Bounds on He₄⁶⁺ (R × 5R/4 rectangle, R = 1.25 bohr) carried over from other molecules

Two electrons move in the continuum around fixed nuclei: He(1), He(2), He(3) and He(4) go round a rectangle, whose side He(1)–He(2) is R and whose side He(2)–He(3) is 5R/4, where R = 1.25. In atomic units Ĥ = h₁ + h₂ + 1/r₁₂, with h = −∇²/2 − 2/r_He(1) − 2/r_He(2) − 2/r_He(3) − 2/r_He(4). Energies omit the nuclear repulsion, 2·4/1.25 + 2·4/1.5625 + 2·4/2.001 ≈ 15.518. The point group is D2h, with He(1) at (−0.78, −0.63, 0), He(2) at (−0.78, 0.63, 0), He(3) at (0.78, 0.63, 0) and He(4) at (0.78, −0.63, 0). How well do certified results for other charges and sizes bound the energy E of its lowest singlet and triplet, with no new integral?

Bounds are rounded outwards (lower ones down, upper ones up), with L/κ and its weighted sum rounded down and the cost of missing charge up. Percentages come from the printed numbers.

Let another molecule have the certified lower bound L, and fit on some of these centres when enlarged κ times. Scaling gives κT − ΣZ/r + 1/r₁₂ ≥ L/κ with its charges Z, where T is the kinetic energy. Averaging over equivalent placings shares those charges out. From a library of solved molecules of comparable charge and size, a linear program picks some, with weights w that use no more repulsion than Ĥ has (Σw ≤ 1), and leave a share t = 1 − Σwκ ≥ 0 of T. If charges totalling z are missing once w is rounded down, they and tT are bounded like a hydrogenic atom, which costs z²/t for singlets and 5z²/(8t) for triplets. Then E is at least Σ wL/κ less that cost. Each row names a molecule, its charges and the centres that it is put on, and κ is the first two centres' distance here over that in the molecule (rounded up if irrational). The linear program is run with molecules of up to two, three and then four centres, and a run is left out if it closes under a tenth of the remaining gap to the direct upper bound below.

singlets of diatomics | L | κ | Z at He(1) | L/κ | w
Li₂⁴⁺ (3, 3) on He(1), He(3) | −10.670 | 2.000976/3 ≈ 0.667 | 1.5 | −15.998 | 0.503
C₂¹⁰⁺ (6, 6) on He(1), He(3) | −44.857 | 2.000976/1.25 ≈ 1.60079 | 3 | −28.022 | 0.414
weighted sum |  | 0.99822806 | 1.9965 | −19.6482 | 0.917

With z = 4·0.0035 and t = 0.00177194, E ≥ −19.6482 − 0.1107 = −19.7589.

singlets of up to four centres | L | κ | Z at He(1) | L/κ | w
Li₂H₂⁶⁺ (3, 1, 3, 1) on He(1), He(2), He(3), He(4) | −14.518 | 1.25/1.25 = 1 | 2 | −14.518 | 1
weighted sum |  | 1 | 2 | −14.5180 | 1

No charge is missing, so E ≥ −14.5180. From above, the library's best singlet trial function for this shape, that of He₂H₂⁴⁺ (2, 1, 2, 1) on He(1), He(2), He(3), He(4), with κ = 5/6, has T ≤ 3.358, 1/r₁₂ ≤ 0.571 and Σ1/r ≥ 2.267 at He(1)/He(3) and 1.367 at He(2)/He(4), so E ≤ 3.358/(5/6)² + (0.571 − 4·2.267 − 4·1.367)/(5/6) ≤ −11.922.

triplets of diatomics | L | κ | Z at He(1) | L/κ | w
Li₂⁴⁺ (3, 3) on He(1), He(3) | −10.670 | 2.000976/3 ≈ 0.667 | 1.5 | −15.998 | 0.503
C₂¹⁰⁺ (6, 6) on He(1), He(3) | −44.837 | 2.000976/1.25 ≈ 1.60079 | 3 | −28.010 | 0.414
weighted sum |  | 0.99822806 | 1.9965 | −19.6432 | 0.917

With z = 4·0.0035 and t = 0.00177194, E ≥ −19.6432 − 0.0692 = −19.7124.

triplets of up to four centres | L | κ | Z at He(1) | L/κ | w
Li₂H₂⁶⁺ (3, 1, 3, 1) on He(1), He(2), He(3), He(4) | −14.456 | 1.25/1.25 = 1 | 2 | −14.456 | 1
weighted sum |  | 1 | 2 | −14.4560 | 1

No charge is missing, so E ≥ −14.4560. From above, the library's best triplet trial function for this shape, that of He₂H₂⁴⁺ (2, 1, 2, 1) on He(1), He(2), He(3), He(4), with κ = 5/6, has T ≤ 4.056, 1/r₁₂ ≤ 0.462 and Σ1/r ≥ 2.414 at He(1)/He(3) and 1.294 at He(2)/He(4), so E ≤ 4.056/(5/6)² + (0.462 − 4·2.414 − 4·1.294)/(5/6) ≤ −11.403.

Solving this system directly shows the losses. In brackets is each bound's distance from the direct upper bound, relative to the ionization energy (the ion's ground energy, from a separate trial function, less this level's upper bound: −6.701 + 12.509 = 5.808 for ¹Ag, −6.701 + 11.919 = 5.218 for ³B₃u):

spin | direct enclosure | direct, without electron repulsion | carried lower bounds | carried upper bound
singlet | [−12.5093135, −12.5092271] | −13.404 (15%) | −19.7589 (125%), −14.5180 (35%) | −11.922 (10%)
triplet | [−11.9192915, −11.9192507] | −12.541 (12%) | −19.7124 (149%), −14.4560 (49%) | −11.403 (9.9%)